Electron capture from Li²⁺ (n = 3) into Na¹⁰⁺ (n = 9)

An electron in ℝ³ has H = −½Δ − 11/r_A − 3/r_B in atomic units, with A and B fixed R apart. In ξ = (r_A+r_B)/R and η = (r_B−r_A)/R, the level 9lδ of NaLi¹³⁺ has axial angular momentum m = 2, no node in ξ and 6 nodes in η, and 10mδ has one more in η (the names are those of the united atom). How close do their energies E come for 20 ≤ R ≤ 35?

Bounds are rounded outwards (lower ones down, upper ones up). Percentages and the tables' bounds on the gap come from the printed numbers.

A's n = 9 parabolic state with n₁ = 0, n₂ = 6 has E ≈ −121/162 − 3/R − 243/(11R²) − 136.6/R³, and B's n = 3 state with n₂ = 0 has E ≈ −1/2 − 11/R + 44/R³. To order 1/R these uncertified curves meet at 8/(20/81) = 32.4, and with all their terms at 28.3. Their combinations have 6 + 0 = 6 or 7 nodes in η.

With E = −2p²/R², 2r_Ar_B(H−E) is the sum of X = −∂(ξ²−1)∂ + 4/(ξ²−1) + p²(ξ²−1) − 14Rξ on ξ > 1 and Y = −∂(1−η²)∂ + 4/(1−η²) + p²(1−η²) − 8Rη on |η| < 1. Both levels use X's lowest eigenvalue α, with Y's seventh or eighth β. Those never coincide, so 9lδ and 10mδ can't cross. As α + β grows with p and vanishes at a level, the level is above a trial energy exactly when α + β > 0 there. On Laguerre and Legendre series, X and Y are diagonal plus a sum of squares. Dropping the squares beyond a cut gives exact floors under α and β, and zeroing the coefficients beyond it gives ceilings.
At R = 28.262 and p = 18.8413, 9lδ has α ≤ −314.547 and β ≤ 314.543, so α + β ≤ −0.004, and 10mδ has α ≥ −314.548 and β ≥ 314.551, so α + β ≥ 0.003. In Y, 355.0(1−η²) − 226.1η crests at η = −0.32 with the value 391.0, 76.5 above 9lδ's β ≈ 314.5, so the electron has to tunnel from B to A.

At 28.262, cuts at N Laguerre and L Legendre terms give:
N | L | 9lδ | 10mδ | apart by at least | time
2 | 21 | [−0.950, −0.887] | [−0.928, −0.870] | overlap | 20 ms
3 | 24 | [−0.8961, −0.8888] | [−0.8894, −0.8875] | overlap | 20 ms
3 | 27 | [−0.88937, −0.88887] | [−0.88924, −0.88883] | overlap | 30 ms
4 | 30 | [−0.8889093, −0.8889053] | [−0.8888737, −0.8888698] | 0.0000316 | 30 ms
5 | 30 | [−0.8889062, −0.8889056] | [−0.8888706, −0.8888700] | 0.000035 | 30 ms
5 | 33 | [−0.8889058, −0.8889056] | [−0.8888702, −0.8888701] | 0.0000354 | 30 ms

From 20 to 35 the two trade places. The last column has each one's probability (uncertified) of being on B's side of the crest in Y's potential.
R | 9lδ | 10mδ | gap ≤ | on B
20 | [−1.052, −1.051] | [−0.983, −0.982] | 0.070 | 0.99, 0.05
28.25 | [−0.889057, −0.889056] | [−0.888966, −0.888965] | 9.2×10⁻⁵ | 0.96, 0.04
28.258 | [−0.888952, −0.888951] | [−0.888907, −0.888906] | 4.6×10⁻⁵ | 0.81, 0.19
28.262 | [−0.88890571, −0.88890570] | [−0.88887013, −0.88887012] | 3.56×10⁻⁵ | 0.49, 0.51
28.265 | [−0.888878, −0.888877] | [−0.888837, −0.888836] | 4.2×10⁻⁵ | 0.24, 0.76
28.27 | [−0.888840, −0.888839] | [−0.888773, −0.888772] | 6.8×10⁻⁵ | 0.07, 0.93
35 | [−0.855, −0.854] | [−0.814, −0.813] | 0.042 | <0.01, >0.99

A table says nothing between its rows, but the product RE falls as R grows, by the virial theorem. So on a stretch [x, y] the gap is at least (y × 10mδ's floor at y − x × 9lδ's ceiling at x)/y. For instance,
on [33.5, 35], (33.5×0.86 − 35×0.814)/35 ≥ 0.00914;
on [32.3, 33.5], (32.3×0.866 − 33.5×0.829)/33.5 ≥ 0.00597;
on [31.37, 32.3], (31.37×0.87 − 32.3×0.841)/32.3 ≥ 0.00395;
on [28.26222, 28.26281], (28.26222×0.888903 − 28.26281×0.888862)/28.26281 ≥ 2.24×10⁻⁵;
on [28.26164, 28.26222], (28.26164×0.888909 − 28.26222×0.888868)/28.26222 ≥ 2.27×10⁻⁵;
on [28.26105, 28.26164], (28.26105×0.888915 − 28.26164×0.888874)/28.26164 ≥ 2.24×10⁻⁵;
on [20.4, 22.1], (20.4×1.04 − 22.1×0.949)/22.1 ≥ 0.0110;
on [20, 20.4], (20×1.051 − 20.4×0.976)/20.4 ≥ 0.0543.
73 stretches prove a gap of at least 2.00×10⁻⁵, 114 stretches (3.5 s) prove 3.30×10⁻⁵, and 186 stretches (6.0 s) prove 3.50×10⁻⁵. So the least gap is in [3.50×10⁻⁵, 3.56×10⁻⁵], which fixes it to 1.7%; its top end is 0.0071% of Li²⁺'s n = 3 binding energy.

The slopes of the two series differ by 8/R² − 44.2/R³ − 542/R⁴ = 0.00719 at R = 28.3. With that, Landau–Zener theory (no bound) gives even odds of capture in one passage at the radial speed π(3.56×10⁻⁵)²/(2 ln 2 × 0.00719) = 4.0×10⁻⁷.